Weighted clusters for the mixed-spin (1/2, 1) Heisenberg model on a 1/4-depleted simple cubic lattice, J = (1, 0.2, 0.4, 0.8)

Spins 1/2 (A and B sites) and 1 (C sites) sit on an infinite simple cubic lattice with 1/4 of its sites removed. Its 3D cell has six sites (A1, A2, B1, B2, C1, C2), and B1(1,0,0) is B1 shifted by (1,0,0) cells. Each cell's 13 bonds form four symmetry classes:
class 1, J₁ = 1: A1–B1, A1–B1(1,0,0), A1–B1(0,1,0), A1–B1(1,1,0), A2–B2, A2–B2(−1,0,0), A2–B2(0,−1,0), A2–B2(−1,−1,0) (making sheets)
class 2, J₂ = 0.2: A1–B2, A2–B1 (making dimers)
class 3, J₃ = 0.4: A1–C1, A2–C2 (making dimers)
class 4, J₄ = 0.8: C1–C2(0,0,−1) (making dimers)
H = Σ J Sᵢ·Sⱼ counts each bond once, with ħ = 1. Bound the ground-state energy per site, e.

Bounds are rounded outwards (lower ones down, upper ones up). Gaps and percentages come from the printed numbers.

Let c₁, c₂, c₃, c₄ be the means of ⟨S·S⟩ over each class. Then e = (4/3)c₁ + (1/15)c₂ + (2/15)c₃ + (2/15)c₄. Adding angular momenta shows c₃ + c₄ ≥ −5/2 on a two-arm star (C1, A1, C2(0,0,−1)), 4c₁ ≥ −3/2 on a four-arm star (A1, B1, B1(1,0,0), B1(0,1,0), B1(1,1,0)) and 4c₁ + c₂ ≥ −7/4 on a five-arm star (A1, B1, B2, B1(1,0,0), B1(0,1,0), B1(1,1,0)). Multiplying by 2/15, 4/15 and 1/15 and summing gives e ≥ −0.8500.

Any state bounds e from above. These repeat a unit along the given cell vectors, perhaps with commuting or disjoint gates on top, so that interval arithmetic can evaluate them on the infinite lattice.
optimized unit | repeated by | e ≤
twelve unentangled spins | (1,1,2) (1,0,0) (0,1,0) | −0.55 + 10⁻⁶
twelve spins with 26 commuting gates exp(−iθSᶻSᶻ), one a bond, in local axes | (1,1,2) (1,0,0) (0,1,0) | −0.7055
two 12-site clusters | (1,1,2) (1,1,0) (1,−1,0) | −0.6938
two 12-site clusters joined by four 4-site gates | (1,1,2) (1,1,0) (1,−1,0) | −0.7385

For Anderson's cluster bound, spread one cell's total couplings, 8 for c₁, 0.4 for c₂, 0.8 for c₃ and 0.8 for c₄, over the matching terms in a cluster, to make an operator W. Averaged over its symmetry copies, ⟨W⟩ = 6e in the ground state, so e ≥ λ/6 for its lowest eigenvalue λ. The weights can be tuned, and other terms added with weights that cancel over equivalent places, since neither changes that average. These are four of 24 clusters tried with tuned weights, each the best trade-off of bound and simplicity in its size range, except III, picked as a weaker contrast:
I, A1 with its six neighbours and two further sites: A1, B2, C1, C2(0,0,−1), A2(0,0,−1), B1, B1(1,0,0), B1(0,1,0), B1(1,1,0)
II, A1 with its six neighbours and five further sites: A1, B2, C1, C2(0,0,−1), B1, B1(1,0,0), B1(0,1,0), B1(1,1,0), A2, A2(1,0,0), A2(0,1,0), A2(1,1,0)
III, a class-3 bond with its six neighbours and four further sites: A1, C1, B1, B1(1,1,0), B1(1,0,0), B1(0,1,0), B2, C2(0,0,−1), A2, A1(−1,0,0), A1(0,−1,0), A2(1,1,0)
IV, A1 with its six neighbours and six further sites: A1, B2, C1, C2(0,0,−1), A2(0,0,−1), B1, B1(1,0,0), B1(0,1,0), B1(1,1,0), A2, A2(1,0,0), A2(0,1,0), A2(1,1,0)

The table has certified lower bounds on e, with the number of free weights in brackets. The gap is from a row's best bound to the best trial state's energy, relative to that energy's magnitude, 0.7385.
cluster | sites | bonds by class | equal weights | tuned weights | added pair terms | added four-site terms | gap | seconds
I | 9 | 4+1+2+1 | −0.8087 | −0.7976 (1) | −0.7976 (2) | none free | 8.0% | 0.2
II | 12 | 8+5+1+1 | −0.8151 | −0.7941 (2) | none free | none free | 7.5% | 0.6
III | 12 | 10+3+1+1 | −0.8866 | −0.7973 (8) | −0.7961 (25) | not run | 7.8% | 2
IV | 13 | 8+5+2+1 | −0.8186 | −0.7929 (3) | −0.7929 (4) | not run | 7.4% | 3
On IV, tuned weights close 32% of the gap from −0.8186 and added pair terms none.

Number the sites of II from 1 to 12. Each row's terms share its weight evenly.
for | terms | equal weight | mean in a ground state of that W | tuned weight
c₁ | 1–5, 1–6, 1–7, 1–8 | 4 | −0.356 | 6.9
c₁ | 2–9, 2–10, 2–11, 2–12 | 4 | −0.374 | 1.1
c₂ | 1–2 | 0.08 | −0.157 | 0.7
c₂ | 5–9, 6–10, 7–11, 8–12 | 0.32 | −0.375 | −0.3
c₃ | 1–3 | 0.8 | −0.401 | 0.8
c₄ | 3–4 | 0.8 | −1.896 | 0.8
Equal weights let c₁ be −0.374 on 2–9 but −0.356 on the equivalent 1–5. Tuning gives these two terms the weights 0.28 and 1.7, and both means become −0.365 in a mixture of the tuned W's lowest states. For total Sᶻ = 0, 1, 2, 3, 4, W's lowest levels are −4.7644, −4.7644, −4.7643, −4.7590, −4.2530, and no other sector goes below the least of them. With these rounded weights, interval Cholesky factorization proves W ≥ −4.7644, so e ≥ −0.7941.

The best lower bound is the table's entry for IV with tuned weights, whose certificate isn't printed. So −0.7929 ≤ e ≤ −0.7385, which is 0.1885 to 0.2429 below the unentangled state's −0.55. Quantum Monte Carlo on 1536 sites at temperature 1/20 gives an uncertified −0.7439 ± 0.0001, 90% of the way from the lower bound to the upper.
uncertified mean | optimum of cluster IV | best trial state | difference × coefficient in e
c₁ | −0.3656 | −0.3245 | 0.0548
c₂ | −0.1670 | −0.1716 | −0.0003
c₃ | −0.3024 | −0.3200 | −0.0023
c₄ | −1.9044 | −1.8887 | 0.0021
The last column adds up to 0.0543, which differs from cluster IV's gap of 0.0544 owing to rounding.

Retuning cluster II, without added terms, at other values of J₄ gives these bounds, beside its uncertified means:
J₄ | e ≥ | c₁ | c₂ | c₃ | c₄
0.2 | −0.6115 | −0.36 | −0.18 | −0.46 | −1.67
0.4 | −0.6697 | −0.36 | −0.17 | −0.40 | −1.80
0.6 | −0.7310 | −0.36 | −0.17 | −0.36 | −1.87
1 | −0.8582 | −0.37 | −0.16 | −0.29 | −1.93
1.2 | −0.9229 | −0.37 | −0.16 | −0.26 | −1.95
1.6 | −1.0535 | −0.37 | −0.16 | −0.23 | −1.97
Used as a trial state at another J₄, the original ground state has energy e + ((1/6)c₄)(J₄ − 0.8), which can't be below that row's bound. Since e ≤ −0.7385, J₄ = 0.2 gives c₄ ≤ (−0.6115 + 0.7385)/(−0.1) ≤ −1.270.